Is the CCSD density matrix that of any state? HSBr with Br–S–H at 180°, (10e, 7o)

The model geometry is Cs, with these bond lengths in Å: S–Br 2.21; S–H 1.35. Angle: H–S–Br 95°. From there the angle Br–S–H is set to 180°. H is the Coulomb Hamiltonian of 10 electrons in the 7 natural orbitals of a ¹A′ CASSCF/cc-pVDZ solution, with 21 inner orbitals (16 a′, 5 a″) kept full. This finite model is defined by its integrals in double precision, and its lower bounds say nothing about the continuum.

Orbitals (Cs labels; main atomic weights):
1 (a″): π(S–Br); Br 4p 69%, S 3p 31%
2 (a′): mixed; S 3s 68%, Br 4p 13%
3 (a″): π*(S–Br); S 3p 69%, Br 4p 31%
4 (a′): σ(S–Br, S–H); S 3p 51%, H 1s 31%
5 (a′): nonbonding; S 3p 67%, Br 4p 30%
6 (a′): σ*(S–Br, S–H); Br 4p 43%, S 3p 23%, S 3s 16%
7 (a′): σ*(S–Br, S–H); S 3p 42%, H 1s 40%

The determinant Φ with occupations |2222200⟩ lies at −2970.3217 hartree. E is H's lowest singlet eigenvalue, in millihartree (mEh) from there, and −E will be called the correlation energy. Which positivity conditions do the CCSD moments break, and does that take the CCSD energy below E?

Energy bounds are rounded outwards (lower ones down, upper ones up), and the Hartree–Fock, MP2, CCSD and CCSD(T) energies towards E. The bounds' gaps, and the percentages that follow, come from the printed numbers.

⟨H⟩ is linear in the one- and two-electron density matrices (the moments), so its minimum under conditions that every state obeys is a lower bound, here certified in interval arithmetic. The minimizing moments are called the optimum. With annihilators a, occupations n = a†a and their total N, ⟨B†B⟩ ≥ 0 for any linear combination B of monomials aa (D), a†a† (Q) or a†a (G). For aaa (T1) or a†aa (T2), the three-electron terms cancel in ⟨B†B + BB†⟩ ≥ 0. The moments are spin-invariant, and obey the sum rules ⟨X(N − 10)⟩ = ⟨XS_z⟩ = 0 for X = 1 or a†a.

Full CI (106 ¹A′ functions) gives a state Ψ with the leading weights |2222200⟩ 0.854, |2222020⟩ 0.099, |2202220⟩ 0.019, |2221111⟩ 0.0094, |2220220⟩ 0.0065, |2220202⟩ 0.0039. Ψ proves E ≤ −59.855 and is numerically exact, so a lower bound's gap to that is its own slack. MP2, CCSD (iterated from the CISD amplitudes) and CCSD(T) are floating-point values for the same H, on the restricted Hartree–Fock solution that Φ relaxes to. Its HOMO–LUMO gap is 0.30 hartree. In mEh from Φ, it lies at −4.509, MP2 at −33.338, CCSD at −59.109 and CCSD(T) at −59.729.

The CCSD moments are symmetrized matrix elements between its left (Λ) and right states. They obey the sum rules and give its energy, but since the two states differ, squares need not be positive. Like the optima, they are uncertified. In this selection, n with no arrow counts both spins, and S is an orbital's spin.
rounded mean of | Ψ | CCSD | DQG+T1+T2 | DQG
n₁ | 1.999 | 1.999 | 1.999 | 1.997
n₂ | 1.997 | 1.997 | 1.996 | 1.993
n₃ | 1.962 | 1.969 | 1.960 | 1.934
n₄ | 1.959 | 1.960 | 1.959 | 1.960
n₅ | 1.789 | 1.793 | 1.789 | 1.777
n₆ | 0.267 | 0.255 | 0.269 | 0.306
n₇ | 0.028 | 0.026 | 0.028 | 0.033
a†₆↑a†₆↓a₅↓a₅↑ | −0.292 | −0.291 | −0.292 | −0.295
a†₆↑a†₆↓a₃↓a₃↑ | −0.127 | −0.114 | −0.128 | −0.157
a†₆↑a†₆↓a₄↓a₄↑ | −0.075 | −0.074 | −0.074 | −0.068
S₆·S₇ | −0.010 | −0.010 | −0.010 | −0.009
S₄·S₅ | −0.007 | −0.007 | −0.007 | −0.006

An eigenvalue is the least value of a condition's mean square over B with coefficients of norm 1. For the CCSD moments:
condition | eigenvalue | its operator B
D | −0.00025 | 0.97 a₇↓a₇↑ + 0.16 a₇↓a₆↑ − 0.16 a₇↑a₆↓ + …
Q | −0.00025 | 0.56 a†₄↑a†₅↓ − 0.56 a†₄↓a†₅↑ − 0.50 a†₅↑a†₅↓ − 0.16 a†₆↑a†₆↓ + 0.15 a†₂↑a†₂↓ + …
G | −0.00029 | 0.63 a†₄↑a₇↑ − 0.63 a†₄↓a₇↓ − 0.20 a†₅↑a₆↑ + 0.20 a†₅↓a₆↓ − 0.18 a†₅↑a₇↑ + …
T1 | −0.00027 | 0.96 a₇↓a₇↑a₂↑ − 0.17 a₇↑a₆↓a₂↑ + 0.15 a₇↓a₆↑a₂↑ + …
T2 | −0.00092 | 0.43 n₆↓a₆↑ + 0.33 n₇↑a₆↑ + 0.30 n₇↓a₆↑ + 0.29 a†₆↓a₅↓a₅↑ − 0.26 n₅↑a₆↑ + …

CCSD violates Q, for example on orbitals 4 [σ(S–Br, S–H)], 5 [nonbonding] and 6, 7 [σ*(S–Br, S–H)]. Take B₁ = a†₆↑a†₇↑ and B₂ = a†₄↑a†₅↑.
rounded mean of | Ψ | CCSD
B₁†B₁ = (1−n₆↑)(1−n₇↑) = 1 − n₆↑ − n₇↑ + n₆↑n₇↑ | 0.85480 | 0.86014
B₂†B₂ = (1−n₄↑)(1−n₅↑) = 1 − n₄↑ − n₅↑ + n₄↑n₅↑ | 0.00112 | 0.00004
B₁†B₂ = a₇↑a₆↑a†₄↑a†₅↑ = a†₄↑a†₅↑a₇↑a₆↑ | −0.01104 | −0.01028
In the last column the cross term's size exceeds the Cauchy–Schwarz limit √(0.86014×0.00004) = 0.00587. For B = B₁ + 56B₂, ⟨B†B⟩ = 0.86014 + 3136×0.00004 − 112×0.01028 = −0.16578, against 3.13064 in Ψ.

CCSD violates T1, for example on orbitals 2 [mixed], 4 [σ(S–Br, S–H)], 5 [nonbonding] and 6, 7 [σ*(S–Br, S–H)]. Take B₁ = a₅↑a₄↑a₂↑ and B₂ = a₇↑a₆↑a₂↑ (braces are anticommutators).
rounded mean of | Ψ | CCSD
{B₁†, B₁} = n₂↑n₄↑n₅↑ + (1−n₂↑)(1−n₄↑)(1−n₅↑) = 1 − n₂↑ − n₄↑ − n₅↑ + n₂↑n₄↑ + n₂↑n₅↑ + n₄↑n₅↑ | 0.87410 | 0.87583
{B₂†, B₂} = n₂↑n₆↑n₇↑ + (1−n₂↑)(1−n₆↑)(1−n₇↑) | 0.00134 | 0.00005
{B₁†, B₂} = [n₂↑ + (1−n₂↑)]a†₄↑a†₅↑a₇↑a₆↑ = a†₄↑a†₅↑a₇↑a₆↑ | −0.01104 | −0.01028
In the last column the cross term's size exceeds the Cauchy–Schwarz limit √(0.87583×0.00005) = 0.00662. For B = B₁ + 58B₂, ⟨B†B + BB†⟩ = 0.87583 + 3364×0.00005 − 116×0.01028 = −0.14845, against 4.10122 in Ψ.

The lower bounds L are:
conditions | L | gap over −E | seconds
DQ | −122.153 | 104% | 0.05
DQG | −63.304 | 5.8% | 0.1
DQG+T1 | −62.366 | 4.2% | 0.3
DQG+T1+T2 | −59.953 | 0.16% | 1.5
Each comes with an identity ⟨H⟩ − L = a sum of squares, which holds for any moments that obey the sum rules. Split by condition, the certificates found give, in mEh:
certificate | moments | D | Q | G | T1 | T2 | rounding | ⟨H⟩ − L
DQ | Ψ | 8.796 | 53.502 | – | – | – | 0.000 | 62.298
DQ | CCSD | 9.184 | 53.861 | – | – | – | −0.001 | 63.044
DQG | Ψ | 0.311 | 0.994 | 2.144 | – | – | 0.000 | 3.449
DQG | CCSD | 0.509 | 1.015 | 2.670 | – | – | 0.001 | 4.195
DQG+T1 | Ψ | 0.000 | 0.715 | 1.275 | 0.520 | – | 0.001 | 2.511
DQG+T1 | CCSD | 0.000 | 0.701 | 1.738 | 0.819 | – | −0.001 | 3.257
DQG+T1+T2 | Ψ | 0.000 | 0.019 | 0.006 | 0.000 | 0.072 | 0.001 | 0.098
DQG+T1+T2 | CCSD | 0.000 | 0.028 | 0.027 | 0.000 | 0.789 | 0.000 | 0.844

CCSD is at least 0.746 mEh above E (about 1.2% of −E), although no state has its moments. CCSD(T) is at least 0.126 mEh above E (about 0.21% of −E). MP2 is at least 26.517 mEh above E (about 44% of −E).